Temple and Schur bounds for V₅ as a 5-site fragment of the honeycomb lattice

Sites 1, 2, 3, 5 are V⁴⁺ (s = 1/2); site 4 is V³⁺ (s = 1). H = Σ J Sᵢ·Sⱼ over 4 bonds (model values, cm⁻¹):
J = 70 on 2–4
J = 40 on 3–4
J = 20 on 3–5
J = 16 on 1–3
Bound E(S), the lowest energy of total spin S, and find the ground state's spin.

Bounds are rounded outwards (lower ones down, upper ones up), and the squared elements w and the terms of Schur's sum are rounded up. Errors and differences come from the printed numbers.

With S(…) summing spins, H is H₀ = 70 S₂·S₄ + 20 S(1,2,4,5)·S₃ plus V = −4 S₁·S₃ − 20 S₂·S₃ + 20 S₃·S₄. If S(2,4), S(1,2,4) and S(1,2,4,5) have spins a, b and c, H₀ has Kambe's levels ε = 35 a(a+1) − 10 c(c+1) + 10 S(S+1) − 103.75. Piece by piece,
  −4 S₁·S₃ ≥ −4×(1/2)×(1/2) = −1
  −20 S₂·S₃ ≥ −20×(1/2)×(1/2) = −5
  20 S₃·S₄ ≥ −20×(1/2)×(1 + 1) = −20
So V ≥ −1 − 5 − 20 = −26.

By Weyl, a sector's nth level is at least its nth ε − 26; ρ is this bound for n = 2. Its first Kambe state has ⟨H⟩ = η ≥ E, where each bond of V adds J × projection factors × the dot product of the groups it joins. V's squared elements w to other states follow from 6j symbols, and only nonzero ones are listed. Temple gives E ≥ η − Σw/(ρ − η) if η < ρ. The Schur complement gives E ≥ L if L < ρ and Σ w/(ε − 26 − L) ≤ η − L.

S = 1, 6 multiplets: (a, b, c) = (1/2, 1, 3/2) at ε = −95, (1/2, 0, 1/2) at −65, (1/2, 1, 1/2) at −65, (3/2, 1, 3/2) at 10, …
  η = −95 − 4×(1/3)×(−5/4) − 20×(−1/9)×(−5/4) + 20×(4/9)×(−5/4) = −965/9, between −107.223 and −107.222, and ρ = −91.
  To (1/2, 0, 1/2) at −65: w = (−3×4 − 20 − 4×20)²×1/54 < 232.3
  To (1/2, 1, 1/2) at −65: w = (−3×4 + 20 + 4×20)²×1/162 < 47.81
  To (3/2, 1, 3/2) at 10: w = (−20 − 20)²×25/648 < 61.73
  To (3/2, 2, 3/2) at 10: w = (−20 − 20)²×5/216 < 37.04
  To (3/2, 1, 1/2) at 40: w = (−20 − 20)²×1/81 < 19.76
  Temple: E ≥ −107.223 − 398.64/16.222 ≥ −131.80, worse than Weyl's −121.
  Schur: L = −118.52 works, as 232.3/27.52 + 47.81/27.52 + 61.73/102.52 + 37.04/102.52 + 19.76/132.52 ≤ 8.442 + 1.738 + 0.603 + 0.362 + 0.15 = 11.295 ≤ 11.297.

S = 0, 3 multiplets: (a, b, c) = (1/2, 0, 1/2) at ε = −85, (1/2, 1, 1/2) at −85, (3/2, 1, 1/2) at 20.
  η = −85 + 0 + 0 + 0 = −85. The lowest ε is degenerate, so Weyl's E ≥ −111 stands.

Diagonalization certifies −113.6372 ≤ E(1) ≤ −113.6371. Errors from that upper end, relative to η − E ≈ −107.222 + 113.6371 = 6.4151, with Schur and Ritz keeping the lowest Kambe states exactly:
  Weyl: ≥ −121 (115%)
  Temple: ≥ −131.80 (283%)
  1 state: ≥ −118.52 (76%), ≤ −107.222 (100%)
  3 states: ≥ −113.677 (0.62%), ≤ −113.42 (3.4%)
  5 states: ≥ −113.6454 (0.13%), ≤ −113.601 (0.56%)
Second-order perturbation theory, −107.222 − 232.3/30 − 47.81/30 − 61.73/105 − 37.04/105 − 19.76/135 ≈ −117.65, is too low by 63% of η − E.

For other spins Weyl gives E(2) ≥ −81 from (1/2, 1, 3/2), E(3) ≥ 34 from (3/2, 2, 5/2). So S = 1 is lowest, by between −111 + 113.6371 = 2.6371 and −85 + 113.6372 = 28.6372 cm⁻¹.